Testing a 2-RDM bound against second-order perturbation theory: 8 electrons in 8 orbitals of the singlet [SiH3][Si][SiH3]

The singlet H₆Si₃ (SMILES [SiH3][Si][SiH3], with its heavy atoms numbered from the left). Bond lengths in Å: Si1–Si2, Si2–Si3 2.31; Si3–H7 1.47. We keep 8 electrons in 8 localized RHF/cc-pVDZ orbitals, and freeze the other 40. Filled in the mean field: 1 = σ(Si3–H7), 2 = σ(Si1–Si2), 3 = σ(Si2–Si3), 4 = sp(Si2). Empty: 5 = p(Si2), 6 = σ*(Si1–Si2), 7 = σ*(Si2–Si3), 8 = σ*(Si3–H7).

H = Σ h_pq E_pq + ½ Σ (pq|rs)(E_pq E_rs − δ_qr E_ps), where E_pq = a_p†a_q + b_p†b_q, and a and b annihilate up and down electrons. Our bounds are for this finite model, defined by these rounded integrals, with h_pq = h_qp, (pq|rs) = (qp|rs) = (rs|pq) and all others zero. Repulsion integrals under 12 were replaced by their mean field. All energies are in millihartree.
h11 = −2305, h22 = −2436, h33 = −2670, h44 = −2290, h55 = −2179, h66 = −1804, h77 = −2012, h88 = −1687, h12 = 12, h13 = −94, h14 = −2, h15 = 5, h16 = 12, h17 = 104, h18 = −48, h23 = −93, h24 = −141, h26 = 249, h27 = −54, h28 = −12, h34 = −141, h36 = 31, h37 = −105, h38 = −66, h46 = 31, h47 = −103, h58 = −46, h67 = −20, h68 = −20, h78 = 41
(11|11) = 580, (11|22) = 151, (11|33) = 268, (11|44) = 169, (11|55) = 179, (11|66) = 151, (11|77) = 261, (11|88) = 484, (22|22) = 491, (22|33) = 276, (22|44) = 285, (22|55) = 309, (22|66) = 381, (22|77) = 262, (22|88) = 163, (33|33) = 491, (33|44) = 285, (33|55) = 309, (33|66) = 262, (33|77) = 381, (33|88) = 290, (44|44) = 430, (44|55) = 359, (44|66) = 292, (44|77) = 292, (44|88) = 174, (55|55) = 382, (55|66) = 293, (55|77) = 293, (55|88) = 186, (66|66) = 342, (66|77) = 251, (66|88) = 159, (77|77) = 342, (77|88) = 273, (88|88) = 454
(17|17) = 12, (18|18) = 112, (24|24) = 15, (25|25) = 18, (26|26) = 73, (34|34) = 15, (35|35) = 18, (37|37) = 73, (38|38) = 17, (45|45) = 63, (46|46) = 33, (47|47) = 33, (56|56) = 17, (57|57) = 17, (67|67) = 14, (78|78) = 16
(11|13) = 18, (11|15) = −29, (11|16) = −12, (11|18) = −87, (11|26) = −20, (11|27) = 12, (11|37) = −52, (11|38) = 33, (11|46) = 13, (11|47) = 23, (11|78) = −24, (22|17) = −14, (22|18) = 15, (22|23) = 12, (22|24) = 24, (22|28) = 12, (22|36) = −21, (22|37) = 51, (22|46) = −46, (22|47) = −12, (33|17) = −23, (33|18) = 41, (33|23) = 12, (33|26) = −51, (33|27) = 21, (33|34) = 24, (33|46) = 12, (33|47) = 46, (44|15) = 12, (44|17) = −15, (44|18) = 12, (44|24) = 14, (44|26) = −62, (44|27) = −12, (44|34) = 14, (44|36) = 12, (44|37) = 62, (44|67) = 27, (55|15) = 14, (55|17) = −16, (55|18) = 14, (55|24) = 18, (55|26) = −59, (55|34) = 18, (55|37) = 59, (66|17) = −13, (66|18) = 13, (66|24) = 15, (66|37) = 48, (66|46) = −24, (77|17) = −14, (77|18) = 33, (77|26) = −48, (77|34) = 15, (77|47) = 24, (88|15) = −21, (88|18) = −63, (88|26) = −20, (88|27) = 12, (88|37) = −57, (88|38) = 19, (88|47) = 26, (88|78) = −13
(18|37) = −13, (24|26) = −12, (24|46) = −17, (24|47) = −13, (25|45) = 17, (25|56) = −16, (26|37) = −18, (34|37) = 12, (34|46) = 13, (34|47) = 17, (35|45) = 17, (35|57) = 16, (38|78) = −14, (45|56) = −14, (45|57) = 14, (46|47) = 19

To see why a bound on the energy E of the lowest singlet is loose, we weaken the correlation. Let F = Σ ε_p n_p, where ε is the diagonal of the Fock matrix, and replace H by F + λ(H − F). Does the bound get the energy right to second order in λ, and which conditions make it do so? The variational 2-RDM (two-electron reduced density matrix) lower bound, or bootstrap, is a semidefinite program. Its unknowns are the one- and two-body moments (expectation values), and it minimizes ⟨H⟩ under conditions that the true state meets. The moments that it finds, the minimizer, need not be those of any state. They can be taken real, and averaged over spin rotations. We start with the sum rules ⟨N⟩ = 8, ⟨E_pq N⟩ = 8⟨E_pq⟩ and ⟨S²⟩ = 0, and with ⟨O†O⟩ ≥ 0 for every O that removes two electrons (the P condition), adds two (Q) or moves one (G). At each step we try further conditions, shortlist them by their results, and from that list keep the cheapest that gains at least half as much as the best, as λ → 0 when we aim at weak coupling and otherwise at λ = 1.

For orbital 1, say, α1 = a1†a1, β1 = b1†b1, α1′ = 1 − α1, n1 = E11, m1 = 2 − n1, S1 is its spin, and z1, s1 and d1 project on zero, single and double occupation. A configuration lists the number of electrons in each orbital. The upper bound comes from a trial state, here the lowest singlet eigenvector, at −11769.592. Its main configurations, with their weights rounded down, are 22220000 95.3%, 22202000 2.2%, 02220002 0.79%, 22020020 0.46%, 20220200 0.46%, 22200020 0.09%. Numbers are computed in floating point unless they are called proved. Proved bounds are rounded outwards. Unproved energies and gains can be off by 1 in their last digit, as we round them so that they add up. Working uses the printed numbers, an expectation value given without working uses the unrounded moments, and a 0 may be a small number rounded.

The ε_p = h_pp + Σ_i [2(pp|ii) − (pi|pi)], summed over filled i, are −549, −536, −536, −412, 34, 262, 262 and 406. The mean-field determinant has ⟨H⟩ = −11734.
Second-order perturbation theory lowers the energy by λ² times the sum over excitations of a squared matrix element divided by the rise in F. That is 112²/1910 ≈ 6.57 for 11→88, 63²/892 ≈ 4.45 for 44→55, 73²/1596 ≈ 3.34 for 22→66, 73²/1596 ≈ 3.34 for 33→77, 4·18²/1596 ≈ 0.81 for 23→67, 33²/1348 ≈ 0.81 for 44→66, 33²/1348 ≈ 0.81 for 44→77, 2·17²/1016 ≈ 0.57 for 24→55 and 2.31 for the rest, which add up to 23.01.

At λ = 1, ½ and ¼, the lowest singlet's energy less the determinant's, divided by λ², is −35.592, −27.449 and −24.971. The gaps that P, Q and G leave, divided by λ², are 6.332, 2.940 and 2.205. Their limit as λ → 0 comes from another semidefinite program, for the first- and second-order changes in the moments, and is 1.729. It isn't zero, so P, Q and G get even the second-order energy wrong.

Step 1. We aim at weak coupling, and look at λ = ¼, with the lowest eigenvector there as the trial state. We show a few of the moments, rounded, in units of 10⁻⁶. We mostly pick ones that differ a lot from the trial state's, or that a test below depends on.
moment | meaning | trial state | minimizer
d5 | p(Si2) doubly occupied | 494 | 560
d6 | σ*(Si1–Si2) doubly occupied | 197 | 245
m1m4 | holes in σ(Si3–H7) times holes in sp(Si2) | 1 | 487
n6n8 | electrons in σ*(Si1–Si2) times electrons in σ*(Si3–H7) | 0 | 497
S4·S5 | spin correlation of sp(Si2) and p(Si2) | 0 | −10
E76 | an electron from σ*(Si1–Si2) to σ*(Si2–Si3) | 101 | 60
E62² | a pair from σ(Si1–Si2) to σ*(Si1–Si2) | −24893 | −27650
Against the trial state, the minimizer changes the terms of H that move no electrons by +0.149. Among the others, it saves most on moving a pair from σ(Si1–Si2) to σ*(Si1–Si2) (−0.050), then two electrons from sp(Si2) to σ*(Si1–Si2) and σ*(Si2–Si3) (−0.050), then a pair from σ(Si2–Si3) to σ*(Si2–Si3) (−0.043).
With K = n5 + n6 + n7 + n8 electrons excited, ⟨K(K − 1)⟩/⟨K⟩ would be 1 for double excitations alone. It is 1.00 in the trial state and 2.73 in the minimizer, whose excitations come in larger bunches.

To leading order, a double excitation's probability is the square of its amplitude, the moment that moves two electrons from given filled to given empty spin orbitals. So the sum of those squares, divided by half the number of excited electrons, should be at most 1 to that order. It is 0.999 in the trial state and 1.115 in the minimizer, which gets more amplitude than it pays for in excited electrons.

To find the numbered tests, we scan thousands of simple inequalities at the minimizer, and pick a few that it breaks, favouring short ones with a large estimated gain.

(1) An odd number of electrons in sp(Si2) leaves a net spin. With Y = m4 − 1 and T = S4 + 2 S5, Y + 2Tz is odd, so its square is at least 1, and averaging over rotations gives 3Y² + 4T² ≥ 3.
⟨Y²⟩ = ⟨1 − m4 + 2 z4⟩ = 1000000 − 1143 + 2(545) = 999947
⟨T²⟩ = ⟨¾ s4 + 3 s5 + 4 S4·S5⟩ = ¾(53) + 3(7) + 4(−10) = 20.75
⟨3Y² + 4T² − 3⟩ = 3(999947) + 4(20.75) − 3000000 = −76, which is impossible. The trial state gives 1.5.

Erdahl's T2 condition is ⟨O†O + OO†⟩ ≥ 0 for any sum O of products of a creator followed by two annihilators. The three-body terms cancel.
(2) This tests the amplitude for moving two electrons from σ(Si2–Si3) and σ*(Si1–Si2) to σ(Si1–Si2) and σ*(Si2–Si3) with the T2 operators u = b6†a6a7, v = b7†a6a7 and w = b2†a3a6, writing (u,v) for ⟨u†v + vu†⟩.
(u,u) = ⟨α6β6′α7 + α6′β6α7′⟩ = ⟨½ n6 − d6 + ⅔ S6·S7⟩ = ½(509) − 245 + ⅔(1) ≈ 10.2
(v,v) = ⟨α6α7β7′ + α6′α7′β7⟩ = ⟨½ n7 − d7 + ⅔ S6·S7⟩ = ½(533) − 257 + ⅔(1) ≈ 10.2
(w,w) = ⟨β2′α3α6 + β2α3′α6′⟩ = ⟨½ m3 − ¼ m2m3 + ¼ m2n6 − ¼ m3n6 + ⅓ S2·S3 + ⅓ S2·S6 + ⅓ S3·S6⟩ = ½(529) − ¼(264) + ¼(929) − ¼(356) + ⅓(6) + ⅓(−10) + ⅓(−5) ≈ 339
(u,v) = ⟨b7†b6 − b7†b6α6 − b7†b6α7⟩ = ⟨½ E76 − ½ E76n7 − ½ n6E76⟩ = ½(60) − ½(60) − ½(59) = −29.5
(u,w) = ⟨a7†b2†b6a3⟩ = ⟨⅙ E23E76 + ⅓ E73E26⟩ = ⅙(104) + ⅓(−373) = −107
(v,w) = ⟨a3†b7†b2a7⟩ = ⟨⅙ E32n7 + ⅓ E72E37⟩ = ⅙(54) + ⅓(7) ≈ 11.3
For O = 5u + 3v + w, (O,O) = 25(10.2) + 9(10.2) + 339 + 30(−29.5) + 10(−107) + 6(11.3) ≈ −1201, which is impossible. The trial state gives 287.

T1 is like T2, but for products of three annihilators. T2′ extends T2 by letting each of its two squares add its own single annihilators, on any of the same orbitals, to O. Braces limit O to some orbitals. Three sets in braces give the orbitals for each of O's three factors. Doublet or quartet limits O to that spin.
A condition's cost is its number of Lagrange multipliers: one for an equation or inequality, and r(r + 1)/2 for each spin block with r rows, which makes 6304 for P, Q and G.
Several candidates are chosen in advance, with each factor on all the filled or all the empty orbitals. They include two blocks of T2′ that we already expect, together, to get the second order right. To search for good orbitals for another condition, we estimate the gains of many choices at the λ that we look at, solve with up to three of the most promising, and list the best at that λ. Other candidates may just take the orbitals of a numbered test. In all we solve with 16 conditions, and list 13.
condition | cost | gap/λ² at 1 | at ½ | at ¼ | as λ → 0
(2) with any coefficients | 6 | 6.113 | 2.704 | 2.003 | 1.557
(1) for every choice of orbitals | 56 | 6.329 | 2.938 | 2.199 | 1.717
quartet T1 | 1596 | 5.326 | 2.505 | 1.888 | 1.485
T2 on {1,2,3,4}†{5,6,7,8}{5,6,7,8} | 2380 | 6.332 | 2.940 | 2.205 | 1.729
T2 on {2,3,6,7} | 2380 | 5.051 | 1.813 | 1.217 | 0.846
T1 on {2,3,4,5,6,7} | 2695 | 2.848 | 0.906 | 0.664 | 0.546
T2′ on {1,2,3,4}†{5,6,7,8}{5,6,7,8} | 3540 | 5.243 | 1.735 | 0.987 | 0.532
T2′ on {5,6,7,8}†{1,2,3,4}{1,2,3,4} | 3540 | 5.216 | 1.491 | 0.712 | 0.241
T2′ on {2,4,5,6,7}†{2,3,5}{5,6,7} | 5573 | 3.998 | 1.524 | 1.121 | 0.911
T2′ on {1,2,3,4}†{5,6,7,8}{5,6,7,8} plus T2′ on {5,6,7,8}†{1,2,3,4}{1,2,3,4} | 7080 | 4.425 | 1.025 | 0.406 | 0.000
T2 on {5,6,7,8}†{1,2,3,4}{5,6,7,8} | 10336 | 4.676 | 1.573 | 0.999 | 0.674
T2 on {1,2,3,4}†{1,2,3,4}{5,6,7,8} | 10336 | 5.269 | 1.907 | 1.303 | 0.966
doublet T1 | 14196 | 1.996 | 0.556 | 0.396 | 0.352
The cheapest that gets the second order right, to these digits, is T2′ on {1,2,3,4}†{5,6,7,8}{5,6,7,8} plus T2′ on {5,6,7,8}†{1,2,3,4}{1,2,3,4}. We keep T2 on {2,3,6,7}.

Step 2. We aim at weak coupling, and look at λ = ¼, with the lowest eigenvector there as the trial state.
moment | meaning | trial state | minimizer
d8 | σ*(Si3–H7) doubly occupied | 264 | 282
m1m4 | holes in σ(Si3–H7) times holes in sp(Si2) | 1 | 584
m1n8 | holes in σ(Si3–H7) times electrons in σ*(Si3–H7) | 1048 | 1132
m4n8 | holes in sp(Si2) times electrons in σ*(Si3–H7) | 1 | 594
E81E73 | electrons from σ(Si3–H7) to σ*(Si3–H7) and from σ(Si2–Si3) to σ*(Si2–Si3) | 7755 | 11494
⟨K(K − 1)⟩/⟨K⟩ is 2.63, against 1.00 in the trial state.

The ratio of squared amplitudes to excited pairs is now 1.047.

(3) The spin of σ(Si3–H7) can couple to σ*(Si3–H7) only while that holds one electron, and S1·S8 is −¾ in a singlet and ¼ in a triplet. So S1·S8 ≥ −¾ s8.
⟨¾ s8 + S1·S8⟩ = ¾(10) + (−12) = −4.5, which is impossible. The trial state gives 0.1.

(4) This tests the amplitude for moving a pair from σ(Si3–H7) to σ(Si2–Si3) with the T1 operators u = a1b1a8 and v = a3b3a8.
(u,u) = ⟨α1β1α8 + α1′β1′α8′⟩ = ⟨½ n8 + z1 − ½ m1n8⟩ = ½(575) + 277 − ½(1132) = −1.5, which is already impossible
(v,v) = ⟨α3β3α8 + α3′β3′α8′⟩ = ⟨½ n8 + z3 − ½ m3n8⟩ = ½(575) + 212 − ½(296) = 351.5
(u,v) = ⟨a3†b3†b1a1⟩ = ⟨½ E31²⟩ = ½(243) = 121.5
For O = 4u − v, (O,O) = 16(−1.5) + 351.5 − 8(121.5) = −644.5, which is impossible. The trial state gives 90.

We can ask that a few orbitals have a positive reduced density matrix, with only the electron numbers and spins that the other orbitals can complete. Its higher moments are new unknowns, shared with any other condition on those orbitals.
We solve with 12 conditions, and list 10.
condition | cost | gap/λ² at 1 | at ½ | at ¼ | as λ → 0
(3) for every choice of orbitals | 56 | 5.051 | 1.807 | 1.201 | 0.823
(4) for every choice of orbitals | 336 | 4.964 | 1.609 | 1.034 | 0.724
density matrix of {1,3,7,8} | 945 | 4.521 | 1.502 | 0.966 | 0.652
density matrices of {1,3,7,8} and {4,5,6,7} | 1890 | 3.612 | 1.179 | 0.737 | 0.495
T1 on {1,2,3,4}{5,6,7,8}{5,6,7,8} | 2380 | 4.139 | 1.264 | 0.774 | 0.545
T2′ on {1,2,3,4}†{5,6,7,8}{5,6,7,8} | 3540 | 4.201 | 1.158 | 0.566 | 0.206
T2′ on {5,6,7,8}†{1,2,3,4}{1,2,3,4} | 3540 | 4.672 | 1.297 | 0.624 | 0.204
T1 on {3,4,6}{4,5,6,7}{1,2,3,5,6,7,8} | 5554 | 2.914 | 0.888 | 0.630 | 0.497
T2′ on {1,2,3,4}†{5,6,7,8}{5,6,7,8} plus T2′ on {5,6,7,8}†{1,2,3,4}{1,2,3,4} | 7080 | 3.943 | 0.898 | 0.359 | 0.000
T2′ on {4,5,6,7}†{5,6,7}{2,3,4,5,6,7} | 8436 | 3.037 | 1.263 | 0.910 | 0.712
The cheapest that gets the second order right, to these digits, is T2′ on {1,2,3,4}†{5,6,7,8}{5,6,7,8} plus T2′ on {5,6,7,8}†{1,2,3,4}{1,2,3,4}. We keep T2′ on {5,6,7,8}†{1,2,3,4}{1,2,3,4}.

Step 3. We aim at full strength, and look at λ = 1. The unit is now 10⁻⁴.
moment | meaning | trial state | minimizer
m1m4 | holes in σ(Si3–H7) times holes in sp(Si2) | 9 | 215
m1n5 | holes in σ(Si3–H7) times electrons in p(Si2) | 9 | 180
n6n8 | electrons in σ*(Si1–Si2) times electrons in σ*(Si3–H7) | 3 | 196
n7n8 | electrons in σ*(Si2–Si3) times electrons in σ*(Si3–H7) | 6 | 130
E62² | a pair from σ(Si1–Si2) to σ*(Si1–Si2) | −1391 | −1672
Against the trial state, the minimizer changes the terms of H that move no electrons by +10.90. Among the others, it saves most on moving a pair from σ(Si1–Si2) to σ*(Si1–Si2) (−2.05), then a pair from σ(Si2–Si3) to σ*(Si2–Si3) (−1.81), then an electron from σ(Si2–Si3) to sp(Si2) (−1.08).
⟨K(K − 1)⟩/⟨K⟩ is 2.36, against 1.06 in the trial state.

(5) This tests the amplitude for moving a pair from σ*(Si2–Si3) to σ*(Si3–H7) with the T2 operators u = E71a8, v = E81a7 and w = E87a1.
(u,u) = ⟨n8 + ½ m1n7 − ½ m1n8 − ½ n7n8 − 2 S1·S7⟩ = 2
(v,v) = ⟨n7 − ½ m1n7 + ½ m1n8 − ½ n7n8 − 2 S1·S8⟩ = 282
(w,w) = ⟨n7 − ½ m1n7 + ½ m1n8 − ½ n7n8 − 2 S7·S8⟩ = 281
(u,v) = ⟨−½ E87²⟩ = −36
(u,w) = ⟨−½ E87²⟩ = −36
(v,w) = ⟨−½ n7 + ¼ m1n7 − ¼ m1n8 + ¼ n7n8 − S1·S7 + S1·S8 + S7·S8⟩ = −147
For O = 4u + v + w, (O,O) = 16(2) + 282 + 281 + 8(−36) + 8(−36) + 2(−147) = −275, which is impossible. The trial state gives 210.

(6) An odd number of electrons in σ(Si3–H7), p(Si2) and σ*(Si3–H7) leaves a net spin. With Y = m1 − n5 − n8 + 1 and T = S1 + S5 + S8, Y + 2Tz is odd, so 3Y² + 4T² ≥ 3.
⟨Y²⟩ = ⟨1 + 3 m1 − n5 − n8 + 2 z1 + 2 d5 + 2 d8 − 2 m1n5 − 2 m1n8 + 2 n5n8⟩ = 10000 + 3(209) − 614 − 207 + 2(95) + 2(277) + 2(96) − 2(180) − 2(383) + 2(134) = 9884
⟨T²⟩ = ⟨¾ s1 + ¾ s5 + ¾ s8 + 2 S1·S5 + 2 S1·S8 + 2 S5·S8⟩ = ¾(19) + ¾(60) + ¾(15) + 2(−12) + 2(−1) + 2(−10) = 24.5
⟨3Y² + 4T² − 3⟩ = 3(9884) + 4(24.5) − 30000 = −250, which is impossible. The trial state gives 25.9.

Three-positivity is ⟨O†O⟩ ≥ 0 for every O with terms of degree one and three, with the three-body moments as new unknowns.
We solve with 9 conditions, and list 8.
condition | cost | gap/λ² at 1 | at ½ | at ¼ | as λ → 0
(5) with any coefficients | 6 | 4.659 | 1.295 | 0.624 | 0.204
density matrix of {1,5,8} | 105 | 4.568 | 1.247 | 0.603 | 0.201
T1 on {1,2,3,4}{5,6,7,8}{5,6,7,8} | 2380 | 3.901 | 0.889 | 0.347 | 0.097
T1 on {1,2,3,4}{1,2,3,4}{5,6,7,8} | 2380 | 4.056 | 1.079 | 0.518 | 0.166
three-positivity on {2,4,6,7} | 5732 | 3.519 | 0.981 | 0.467 | 0.139
quartet T2 on {2,3,4,5,6,7}†{1,3,4,5,6,7}{2,3,4,5,6,7} | 8001 | 2.256 | 0.478 | 0.210 | 0.062
T2 on {5,6,7,8}†{1,2,3,4}{5,6,7,8} | 10336 | 4.138 | 1.074 | 0.496 | 0.171
all of T1 | 15792 | 1.529 | 0.310 | 0.128 | 0.043
We keep quartet T2 on {2,3,4,5,6,7}†{1,3,4,5,6,7}{2,3,4,5,6,7}.

Step 4. We aim at full strength, and look at λ = 1.
moment | meaning | trial state | minimizer
m1m2 | holes in σ(Si3–H7) times holes in σ(Si1–Si2) | 2 | 115
m1n5 | holes in σ(Si3–H7) times electrons in p(Si2) | 9 | 207
m4n6 | holes in sp(Si2) times electrons in σ*(Si1–Si2) | 72 | 204
n5n8 | electrons in p(Si2) times electrons in σ*(Si3–H7) | 10 | 174
E73² | a pair from σ(Si2–Si3) to σ*(Si2–Si3) | −1395 | −1507
Against the trial state, the minimizer changes the terms of H that move no electrons by +5.57. Among the others, it saves most on moving a pair from σ(Si2–Si3) to σ*(Si2–Si3) (−0.82), then a pair from σ(Si1–Si2) to σ*(Si1–Si2) (−0.80), then an electron from σ(Si2–Si3) to sp(Si2) (−0.54).
⟨K(K − 1)⟩/⟨K⟩ is 2.14, against 1.06 in the trial state.

(7) This tests a diagonal element of T1 on σ(Si1–Si2), sp(Si2) and σ*(Si1–Si2), with u = a2a4a6.
(u,u) = ⟨α2α4α6 + α2′α4′α6′⟩ = ⟨½ n6 + ¼ m2m4 − ¼ m2n6 − ¼ m4n6 + ⅓ S2·S4 + ⅓ S2·S6 + ⅓ S4·S6⟩ = ½(169) + ¼(116) − ¼(255) − ¼(204) + ⅓(−4) + ⅓(−6) + ⅓(−3) ≈ −5.6, which is impossible. The trial state gives 0.4.

(8) This tests the amplitude for moving an electron from σ(Si3–H7) to p(Si2) with the T2 operators u = E16a2, v = E56a2 and w = E65a2.
(u,u) = ⟨m2 − ½ m1m2 + ½ m1n6 − ½ m2n6 − 2 S1·S6⟩ = 146 − ½(115) + ½(83) − ½(255) − 2(3) = −3.5, which is already impossible
(v,v) = ⟨n6 + ½ m2n5 − ½ m2n6 − ½ n5n6 − 2 S5·S6⟩ = 169 + ½(130) − ½(255) − ½(113) − 2(−2) = 54
(w,w) = ⟨n5 − ½ m2n5 + ½ m2n6 − ½ n5n6 − 2 S5·S6⟩ = 540 − ½(130) + ½(255) − ½(113) − 2(−2) = 550
(u,v) = ⟨½ E51m2 + E61E56⟩ = ½(17) + (−35) = −26.5
(u,w) = ⟨E61E65⟩ = −2
(v,w) = ⟨E65²⟩ = 125
For O = 6u + 4v − w, (O,O) = 36(−3.5) + 16(54) + 550 + 48(−26.5) − 12(−2) − 8(125) = −960, which is impossible. The trial state gives 779.

condition | cost | gap/λ² at 1 | at ½ | at ¼ | as λ → 0
T1 on {2}{4}{6} | 4 | 2.202 | 0.464 | 0.199 | 0.056
(8) with any coefficients | 6 | 2.241 | 0.475 | 0.210 | 0.062
density matrices of {1,3,7,8} and {2,4,5,6} | 1890 | 1.492 | 0.268 | 0.114 | 0.025
T1 on {1,2,3,4}{5,6,7,8}{5,6,7,8} | 2380 | 2.089 | 0.374 | 0.156 | 0.033
T2′ on {1,2,3,4}†{5,6,7,8}{5,6,7,8} | 3540 | 1.740 | 0.378 | 0.151 | 0.000
T2 on {1,2,4,5,6,7}†{1,2,4,5}{2,4,5,6,8} | 20961 | 2.064 | 0.434 | 0.187 | 0.055
T2′ on {1,3,4,5,7,8}†{1,3,4,5,8}{1,4,5,7,8} | 27531 | 1.559 | 0.283 | 0.128 | 0.037
The cheapest that gets the second order right, to these digits, is T2′ on {1,2,3,4}†{5,6,7,8}{5,6,7,8}. We keep the density matrices of {1,3,7,8} and {2,4,5,6}.

At λ = 1 the gap is now 1.492, and the error in the second-order energy has gone from 1.729 to 0.025. Leaving out each addition in turn would lose 0.000, 0.146, 1.685 and 0.764 at λ = 1. For comparison, P, Q and G would leave 1.663 with all of T1 at a cost of 15792, or 0.050 with all of T2′ at a cost of 164856.

For the conditions that we kept, the Lagrange multipliers write H as a constant plus terms with nonnegative expectation values (a sum-of-squares certificate, too long to print). Rounding them and the trial state, checking in exact arithmetic and rounding the result outwards proves −11771.085 ≤ E ≤ −11769.592.
Evaluating the certificate in the trial state shows where the remaining gap is, rounded so as to add up: 0.053 in P, 0.163 in Q, 0.415 in G, 0.004 in T2 on {2,3,6,7}, 0.047 in T2′ on {5,6,7,8}†{1,2,3,4}{1,2,3,4}, 0.641 in quartet T2 on {2,3,4,5,6,7}†{1,3,4,5,6,7}{2,3,4,5,6,7} and 0.169 in the density matrices of {1,3,7,8} and {2,4,5,6}.